Two-mode Dicke model of 2 qubits

N = 2 qubits with Pauli matrices X, Y, Z couple to two untruncated modes through q = a + a†, q′ = b + b† and y = ΣXᵢ/√N. In units of a's quantum,
H = a†a + 2.25b†b + ΣZᵢ + 0.3qy + 0.5q′y.
Enclose the ground energy E over all spin sectors, and ⟨q²⟩.

Bounds and percentage ranges are rounded outwards (lower ends down, upper ends up), and product states' energies are rounded up. Gaps and percentage errors come from the printed numbers.

With |A|² = A†A, a†a = |a − a†|²/4 + q²/4 − 1/2, so the commuting coordinates x = (q, q′, y) have the potential xᵀKx/4, with K = [1, 0, 0.6; 0, 2.25, 1; 0.6, 1, 0]. The qubits' splitting is Δ = 2. If their total spin were an oscillator (Holstein–Primakoff), the squared frequencies would be the eigenvalues of diag(1, 2.25, 2)(K + diag(0, 0, 2)), so z³ − 10.0625z² + 24.0925z − 12.105 = 0 and z ≈ 0.685, 2.61, 6.77. The unrounded roots estimate E as (Σ√z − 5.25)/2 − 2 ≈ −2.1026. A product state with ⟨X⟩ = 0, and each mode in its best Gaussian state, gives E ≤ −2.0000. Ritz's method on 9963 permutation-symmetric states about it gives E ≤ −2.0961, a gain of C ≈ 0.0961.

From below, subtract |A|²/4 for one operator A on each mode and each qubit, as if the ground state were a Gaussian in x.
For a: A = (a − a†) + 0.95q − 0.03q′ + 0.22y. Its commutator leaves (0.95 − 1)/2 = −0.025.
For b: A = 1.5(b − b†) − 0.05q + 1.46q′ + 0.37y. Its commutator leaves (2.19 − 2.25)/2 = −0.03.
For a qubit: A = −icY + 1.47(X − y/√2) + (0.29q + 0.33q′ + 1.4y)/√2. Its own X has the weight 1.47 + (1.4 − 1.47)/2 = 1.435, so c = 2/1.435 ≈ 1.3937 makes the commutator supply Z. In the sum over the group, Σ(X − y/√N)² = N − y² and its cross terms cancel, so the group costs 2(c² + 1.47²)/4 ≤ 2.0517.
Let W's rows be the linear forms in x that end each A. What is left of K is
K + diag(0, 0, 1.47²) − WᵀW = [0.0109, 0.0058, 0.0035; 0.0058, 0.0086, 0.0044; 0.0035, 0.0044, 0.0156].
That is positive semidefinite, with the nonzero pivots 0.011, 0.0055, 0.013, so E ≥ −0.025 − 0.03 − 2.0517 = −2.1067.

With more digits, and with parts of W left out:
restriction | lower bound | gap/C | time
no x in the modes' A (adiabatic) | −3.626 | 16 | 10 ms
W diagonal | −2.907 | 8.4 | 10 ms
no q or q′ in the qubits' A | −2.212 | 1.2 | 10 ms
no y in the modes' A | −2.180 | 0.87 | 10 ms
no restriction | −2.0979 | 0.019 | 10 ms
The oscillator estimate is too low by 4.8% to 6.8% of C.

Re-optimized squares give H + 0.05q² ≥ −2.0456 and H − 0.05q² ≥ −2.1572. Subtracting E ≤ −2.0961 and dividing shows 1.01 ≤ ⟨q²⟩ ≤ 1.222 in the ground state, where a's vacuum has 1.

With one thing changed, and C taken afresh in each row:
change | product state's ⟨X⟩ | its energy | oscillator estimate | E | gap/C
mode–qubit couplings × 0.25 | 0 | −2.0000000 | −2.0055940 | [−2.0055825, −2.0055775] | 9.0e-4
× 0.5 | 0 | −2.000000 | −2.022914 | [−2.022710, −2.022630] | 0.0035
× 0.75 | 0 | −2.00000 | −2.05382 | [−2.05264, −2.05217] | 0.0090
× 1.5 | 0 | −2.000 | −2.330 | [−2.257, −2.241] | 0.066
× 2 | 0.783 | −2.230 | unstable | [−2.600, −2.515] | 0.30
each N × 4 | 0 | −8.00000 | −8.10258 | [−8.10129, −8.10069] | 0.0060
each N × 20 | 0 | −40.00000 | −40.10258 | [−40.10232, −40.10218] | 0.0014